An acceptor in a spherical valence band under uniaxial strain

The Luttinger parameters are γ₁ = 1 and γ₂ = γ₃ = 0.25. With spin-3/2 matrices J, in effective atomic units, H = 0.8125p² − 0.25(p·J)² − 0.05J_z² − 1/r. Enclose E, the lowest level with F_z = L_z + J_z = 3/2 and odd parity, in the 3D continuum.

Bounds are rounded outwards (lower ones down, upper ones up). Gaps and percentages come from the printed numbers.

The bands' inverse masses are 0.5 and 1.5. At p = 0 the states J_z = 3/2, 1/2, −1/2, −3/2 have energies −0.1125, −0.0125, −0.0125 and −0.1125, so the lowest edge is E₀ = −0.1125. The kinetic energy is ½p·Gp for a 12×12 matrix G, whose symmetric choice has eigenvalues 0 (×4), 1.25 (×6) and 2.25 (×2). The momenta commute, so ½iε_abc J_c can be added to G_ab for free, which makes them 0.5 (×10) and 3.5 (×2).

The kinetic energy is at least 0.25p², and the sector's lowest Coulomb level has n = 2, so E ≥ −1/(2·0.5·2²) − 0.1125 ≥ −0.3625. From above, the trial function r e^(−λr) with nℓ, m, spin = 2p, 0, 3/2 has ⟨H⟩ = 0.4λ² − 0.5λ − 0.1125, and λ = 0.62 gives E ≤ −0.2687.

To prove E ≥ ε, show that H − ε has no negative eigenvalue. For a share t of the kinetic energy, write H − ε = [t(p² + λ²)/2 − 1/r] + W. The bracket is diagonal in the Sturmians, which are Coulomb functions with the common exponent λ and ⟨1/r⟩ = 1. Its entries are tλn − 1, with n = radial nodes + ℓ + 1, so only the first few are negative. W is a sum of squares ‖Xψ‖². Projecting each Xψ on a few Sturmians can only lower it, and leaves a finite matrix (Bazley–Fox).

Now every square is projected on n ≤ N + 1 and ℓ ≤ max ℓ + 1. The upper bound is Rayleigh–Ritz's on n ≤ N, with its own λ, and both are checked in interval arithmetic.
N | max ℓ | functions | λ | t | lower | upper | gap/binding | seconds, given λ
2 | 1 | 2 | 0.9 | 0.498 | −0.3271 | −0.292 | 0.17 | 0.07
3 | 2 | 4 | 0.9 | 0.498 | −0.3225 | −0.295 | 0.13 | 0.06
4 | 3 | 10 | 0.9 | 0.498 | −0.32173 | −0.3203 | 0.0068 | 0.07
6 | 5 | 26 | 0.9 | 0.498 | −0.321477 | −0.321321 | 7.5e-4 | 0.07
8 | 6 | 46 | 0.9 | 0.498 | −0.321429 | −0.321388 | 2.0e-4 | 0.09
11 | 7 | 92 | 0.9 | 0.498 | −0.3214111 | −0.3214024 | 4.2e-5 | 0.1
15 | 8 | 148 | 0.9 | 0.498 | −0.3214064 | −0.32140435 | 9.8e-6 | 0.2
21 | 9 | 280 | 0.9 | 0.498 | −0.32140503 | −0.32140463 | 1.9e-6 | 0.4
29 | 11 | 496 | 0.9 | 0.498 | −0.321404734 | −0.321404645 | 4.3e-7 | 1
The binding energy obeys 0.208904645 ≤ E₀ − E ≤ 0.208904734, and relative gaps use its lower end. The earlier lower bound falls short of the best upper one by 20% (heaviest mass).

At N = 11 and ε = −0.3214111, W = ½p·(G − 0.498)p + diag(0.0072211, 0.1072211, 0.1072211, 0.0072211).

Keeping only the lowest angular momenta, at N = 11 and the same λ, with t searched afresh:
max ℓ | its weight in ψ at N = 29 (uncertified) | lower | upper
1 | 0.9578 | −0.3257 | −0.295
3 | 0.0421 | −0.321416 | −0.321371
5 | 5.6e-5 | −0.3214111 | −0.3214024

The best Ritz function's moments (uncertified), with the first trial's in brackets, are ⟨1/r⟩ ≈ 0.448 (0.310), ⟨r⟩ ≈ 2.84 (4.03), ⟨p²⟩ ≈ 0.847 (0.384), ⟨J_z⟩ ≈ 1.32 (1.50) and ⟨J_z²⟩ ≈ 1.95 (2.25).

Varying the coefficient of J_z²:
coefficient of J_z² | E₀ | binding at least | at most
0 | 0 | 0.23403 | 0.23404
−0.025 | −0.05625 | 0.21839 | 0.21841
−0.05 | −0.1125 | 0.20890 | 0.20891
−0.1 | −0.225 | 0.19826 | 0.19828
−0.2 | −0.45 | 0.18842 | 0.18844

The sector's lowest level of H + gJ_z² is concave in g, and its slope is the mean ⟨J_z²⟩. So the chords between lower bounds at ±g and E ≤ −0.321404645 enclose that mean.
g | lower at g | lower at −g | mean ≥ | ≤
0.01 | −0.302187001 | −0.341129683 | 1.921 | 1.973
0.002 | −0.317516458 | −0.325313195 | 1.944 | 1.955
0.0002 | −0.321014982 | −0.321794706 | 1.9483 | 1.9504